Energy bounds for the spin-1 Heisenberg–Ising chain with nickel-mean bonds

An infinite chain has spins Sₙ of length 1 (ħ = 1). A bond of type A adds Sₙ·Sₙ₊₁ to H, and one of type B adds 0.5 SᶻₙSᶻₙ₊₁. The letters are those of the infinite word that A → ABBB, B → A generates. Bound the ground-state energy per site, e.

Bounds are rounded outwards (lower ones down, upper ones up). Gaps come from the printed bounds.

The word begins ABBBAAAABBBABBBABBBABBBA. The letter counts transform by [[1, 1], [3, 0]], with leading eigenvalue (1 + √13)/2, so A and B have frequencies (−1 + √13)/6 and (7 − √13)/6. Counting longer words in the substituted ones gives theirs likewise. Share each term equally among the windows of three spins that hold it. H is the sum of the windows' operators, so e is at least the mean of their lowest levels.

bonds | frequency | operator | lowest level
AA | (−5 + 2√13)/9 | 0.5 S₁·S₂ + 0.5 S₂·S₃ | −1.5
AB | (7 − √13)/18 | 0.5 S₁·S₂ + 0.25 Sᶻ₂Sᶻ₃ | −1.0743
BA | (7 − √13)/18 | 0.25 Sᶻ₁Sᶻ₂ + 0.5 S₂·S₃ | −1.0743
BB | (7 − √13)/9 | 0.25 Sᶻ₁Sᶻ₂ + 0.25 Sᶻ₂Sᶻ₃ | −0.5

So e ≥ −0.9623.

On four spins equal shares give −0.9547. Shares may depend on the word, if they still add up along the chain. These optimized and rounded ones do better:

bonds | frequency | operator | lowest level
AAA | (−10 + 4√13)/27 | 0.25 S₁·S₂ + 0.5 S₂·S₃ + 0.25 S₃·S₄ | −1.5
AAB | (−5 + 2√13)/27 | 0.25 S₁·S₂ + 0.75 S₂·S₃ + 0.5 Sᶻ₃Sᶻ₄ | −1.9296
ABB | (7 − √13)/18 | 0 | 0
BAA | (−5 + 2√13)/27 | 0.5 Sᶻ₁Sᶻ₂ + 0.75 S₂·S₃ + 0.25 S₃·S₄ | −1.9296
BAB | (31 − 7√13)/54 | 0.5 Sᶻ₁Sᶻ₂ + S₂·S₃ + 0.5 Sᶻ₃Sᶻ₄ | −2.4812
BBA | (7 − √13)/18 | 0 | 0
BBB | (7 − √13)/18 | 0.5 Sᶻ₂Sᶻ₃ | −0.5

So e ≥ −0.9208.

On five spins equal shares give −0.9336. These optimized and rounded ones do better:

bonds | frequency | operator | lowest level
AAAA | (−5 + 2√13)/27 | 0.25 S₁·S₂ + 0.25 S₂·S₃ + 0.25 S₃·S₄ + 0.25 S₄·S₅ | −1.4576
AAAB | (−5 + 2√13)/27 | 0.25 S₁·S₂ + 0.5 S₂·S₃ + 0.75 S₃·S₄ + 0.5 Sᶻ₄Sᶻ₅ | −2.5989
AABB | (−5 + 2√13)/27 | 0.25 Sᶻ₄Sᶻ₅ | −0.25
ABBB | (7 − √13)/18 | 0 | 0
BAAA | (−5 + 2√13)/27 | 0.5 Sᶻ₁Sᶻ₂ + 0.75 S₂·S₃ + 0.5 S₃·S₄ + 0.25 S₄·S₅ | −2.5989
BABB | (31 − 7√13)/54 | 0.25 Sᶻ₁Sᶻ₂ + 0.5 S₂·S₃ + 0.25 Sᶻ₃Sᶻ₄ + 0.25 Sᶻ₄Sᶻ₅ | −1.4906
BBAA | (−5 + 2√13)/27 | 0.25 Sᶻ₁Sᶻ₂ | −0.25
BBAB | (31 − 7√13)/54 | 0.25 Sᶻ₁Sᶻ₂ + 0.25 Sᶻ₂Sᶻ₃ + 0.5 S₃·S₄ + 0.25 Sᶻ₄Sᶻ₅ | −1.4906
BBBA | (7 − √13)/18 | 0 | 0

So e ≥ −0.9041.

From above, cut the chain into blocks in symmetrized ground states, so that cut bonds average to zero. For example, open blocks have ground energies −2.000 for A, −0.500 for B, −4.646 for AAA, −3.398 for AAB, −2.649 for ABB, −2.481 for BAB and −1.500 for BBB. Optimized cuts give e ≤ −0.650 for blocks of up to 2 spins, −0.749 for 4, −0.826 for 6, −0.846 for 8 and −0.855 for 10. With up to six, the main blocks are BBABB (43% of the spins), BAAAA (18%) and AAAAB (18%). After 8 substitutions A and B become blocks of 1159 and 508 spins that tile the chain with the frequencies of A and B. On them, matrix-product states of bond dimension 16 have energies of at most −1042.01 and −452.19, so the mean energy over the mean length gives e ≤ −0.8958.

In the optimized lower bounds below, each window may pass to the next any operator on their common spins, which can beat the shares printed above. A gap is the distance to −0.8958, as a fraction of |e| ≈ 0.8958.

spins | words | equal shares | gap | optimized | gap | time
3 | 4 | −0.9623 | 7.4% | −0.9547 | 6.6% | 0.2 s
4 | 7 | −0.9547 | 6.6% | −0.918 | 2.5% | 0.8 s
5 | 9 | −0.9336 | 4.2% | −0.9023 | 0.73% | 13 s

Hence −0.9023 ≤ e ≤ −0.8958. The lower bound comes from the optimized windows of five spins in this table, by a separate certificate that is not printed.